Four pairs in 12 evenly spaced levels, with a repulsion that is offset near the Fermi level

A grain has 12 twofold levels at ε₁, …, ε₁₂ = 0, 1, …, 11. With b_i† creating a pair in level i and n_i = b_i†b_i = 0 or 1, H = Σ 2ε_i n_i − Σ G_ij b_i†b_j, where G_ij = 0 if both i and j lie in 2…7, and −0.6 otherwise. Bound the lowest energy E of 8 electrons that are all paired (495 states).

Bounds are rounded outwards (lower ones down, upper ones up). Gaps come from the printed numbers.

The best single filling of four levels gives E ≤ 12 + 0.6 = 12.6. Second-order perturbation theory lowers that by 0.6²/7.4 + 0.6²/8.6 + 0.6²/9.4 + 0.6²/10.6 + … (23 terms) ≈ 0.612, to 11.988, which the bounds below show to be under E. ⟨H⟩ is linear in the positive matrix P_ij = ⟨b_i†b_j⟩ of trace 4, and a single pair's energies are ≥ 0.13, 2.05, 3.95, 5.91, …, so E ≥ 4·0.13 = 0.52. Yang's cap of 4·9/12 = 3 on P's eigenvalues gives E ≥ 3·0.13 + 1·2.05 ≥ 2.44.

Projected BCS gives E ≤ 12.1968 and diagonalization gives E ≤ 12.0622, a gain of 0.5378 on the single filling, and gaps are shares of that. Minimizing ⟨H⟩ under more and more conditions that every state obeys (⪰ 0 marks a Gram matrix) gives lower bounds:
(1) P ⪰ 0, ⟨n_i⟩ ≤ 1 and Σ⟨n_i⟩ = 4 (78 moments, 30 ms): E ≥ 8.0101, gap 753%. This optimum has |P(1,2)| = 1.00, above √((1 − ⟨n₁⟩)(1 − ⟨n₂⟩)) = √((1 − 1.00)(1 − 1.00)), which (2) forbids.
(2) Holes, ⟨b_i b_j†⟩ ⪰ 0 (78 moments, 30 ms): E ≥ 12.0560, gap 1.2%.
(3) Positive density matrices for all 66 sets of two levels (144 moments, 0.2 s): E ≥ 12.0560, no gain to these digits.
(4) ⟨n_i n_j⟩ ⪰ 0 and Σ_j ⟨n_i n_j⟩ = 4⟨n_i⟩ (144 moments, 0.2 s): E ≥ 12.0560, no gain to these digits. This optimum violates (5), with the eigenvalue −0.0036 at k = 5.
(5) The 24 matrices ⟨m b_i†b_j + (1 − m) b_j b_i†⟩ ⪰ 0, with m = n_k or 1 − n_k and i, j ≠ k (144 moments, 0.3 s): E ≥ 12.0560, no gain to these digits.
(6) Both halves of (5) separately, with Σ_(k≠i,j) ⟨n_k b_i†b_j⟩ = 3 P_ij for i ≠ j (804 moments, 0.9 s): E ≥ 12.0589, gap 0.61%.
At (5), dropping (2) gives 12.0367, (3) gives 12.0560 and (4) gives 12.0560.

Some of the moments at some of these optima (uncertified), beside the trial states':
optimum | (1) | (2) | (4) | (6) | projected BCS | diagonalization
⟨n₁⟩ | 1.00 | 0.98 | 0.98 | 0.99 | 1.00 | 0.99
⟨n₂⟩ | 1.00 | 0.99 | 0.99 | 0.99 | 1.00 | 0.99
⟨n₃⟩ | 1.00 | 0.99 | 0.99 | 0.99 | 0.99 | 0.99
⟨n₄⟩ | 0.81 | 0.98 | 0.98 | 0.98 | 0.99 | 0.98
⟨n₅⟩ | 0.09 | 0.02 | 0.02 | 0.02 | 0.0001 | 0.02
⟨n₆⟩ | 0.03 | 0.01 | 0.01 | 0.01 | 6×10⁻⁵ | 0.01
⟨n₇⟩ | 0.02 | 0.004 | 0.004 | 0.004 | 4×10⁻⁵ | 0.004
⟨n₈⟩ | 0.02 | 0.01 | 0.01 | 0.01 | 0.01 | 0.01
⟨n₁₂⟩ | 0.01 | 0.003 | 0.003 | 0.003 | 0.003 | 0.003
P(4,1) | −0.90 | −0.01 | −0.01 | −0.01 | 0.01 | −0.01
P(4,3) | 0.90 | 0.02 | 0.02 | 0.02 | 0.01 | 0.01
P(4,5) | 0.27 | 0.09 | 0.09 | 0.09 | −0.01 | 0.09
P(4,6) | 0.16 | 0.04 | 0.04 | 0.04 | −0.005 | 0.04
P(4,12) | −0.06 | −0.03 | −0.03 | −0.03 | −0.03 | −0.03
P's top eigenvalue | 4.00 | 1.05 | 1.05 | 1.05 | 1.03 | 1.05

In all, E is 12.0589 to 12.0622, with the lower bound from step (6), whose own certificate isn't printed. Other sectors are bounded by separate runs of step (6) and of the trial states. A single electron added to level 5 blocks it and brings ε = 4, for an energy of 16.1214 to 16.1233, while 4 pairs have 12.0589 to 12.0622 and 5 have 19.9475 to 19.9531. The first minus the mean of the other two, an odd–even difference, is 0.1137 to 0.1201, so an unpaired electron in this level costs energy.